Bazley's bounds for two particles in a two-dimensional trap, with Rydberg-dressed repulsion

Two particles in ℝ² have H = ½(p₁² + p₂² + r₁² + r₂²) + V in oscillator units, with V = 300/(64 + r⁶) at distance r. E is the lowest level with relative angular momentum 4 (as for bosons) and an unexcited centre of mass.

Bounds are rounded outwards (lower ones down, upper ones up). Gaps come from the printed numbers.

Write the state as f(r) times the free r⁴ exp(−r²/4). On f, H = 6 + K + V, and means ⟨…⟩ have the weight r⁹ exp(−r²/2). Here Krᵏ = k rᵏ − k(k + 8) rᵏ⁻², so Kr² = −20 + 2r². ⟨Krᵏ⟩ = 0 gives ⟨r²⟩ = 10, ⟨r⁴⟩ = 120, ⟨r⁶⟩ = 1680, ⟨r⁸⟩ = 26880 and ⟨r¹⁰⟩ = 483840.

K has eigenfunctions f₀ = 1 and f₁ = 1 − (1/10)r², at 0 and 2, and ⟨f₁²⟩ = ⟨1 − (1/5)r² + (1/100)r⁴⟩ = 1 − 2 + 6/5 = 1/5. If P projects on the first n, Schwarz's inequality gives Bazley's V ≥ P(PV⁻¹P)⁻¹P. K plus this smaller operator is an n × n matrix with all other levels untouched, so its levels are lower bounds. V⁻¹ = (64 + r⁶)/300 needs
⟨f₀|64 + r⁶|f₀⟩ = ⟨64 + r⁶⟩ = 64 + 1680 = 1744
⟨f₀|64 + r⁶|f₁⟩ = ⟨64 − (32/5)r² + r⁶ − (1/10)r⁸⟩ = 64 − 64 + 1680 − 2688 = −1008
⟨f₁|64 + r⁶|f₁⟩ = ⟨64 − (64/5)r² + (16/25)r⁴ + r⁶ − (1/5)r⁸ + (1/100)r¹⁰⟩ = 5776/5.
Normalized, V⁻¹ ≈ [[5.813, −7.513], [−7.513, 19.25]], which is inverted before rounding.
n = 1 gives the level 300/1744 ≈ 0.172 < 2, so E − 6 ≥ 0.172.
For n = 2, inverting and adding K gives [[0.347, 0.135], [0.135, 2.105]], with lowest eigenvalue 1.226 − √(0.879² + 0.135²) ≈ 0.337 < 4, so E − 6 ≥ 0.336.

Rayleigh–Ritz in the same functions gives upper bounds. Here are the bounds on E − 6, with gaps relative to V's shift of this level, about 0.486.
n | lower | upper | gap
1 | 0.172 | 0.646 | 98%
2 | 0.336 | 0.502 | 34%
4 | 0.468 | 0.487 | 3.9%
8 | 0.4847 | 0.4859 | 0.25%
16 | 0.485749 | 0.485772 | 0.0047%
32 | 0.48577037 | 0.48577066 | 6.0×10⁻⁵%
Inner projections and Rayleigh–Ritz on 24 powers of r, odd ones included (0.29 s), give 0.485770622 ≤ E − 6 ≤ 0.485770654. Altogether 6.485770622 ≤ E ≤ 6.485770654.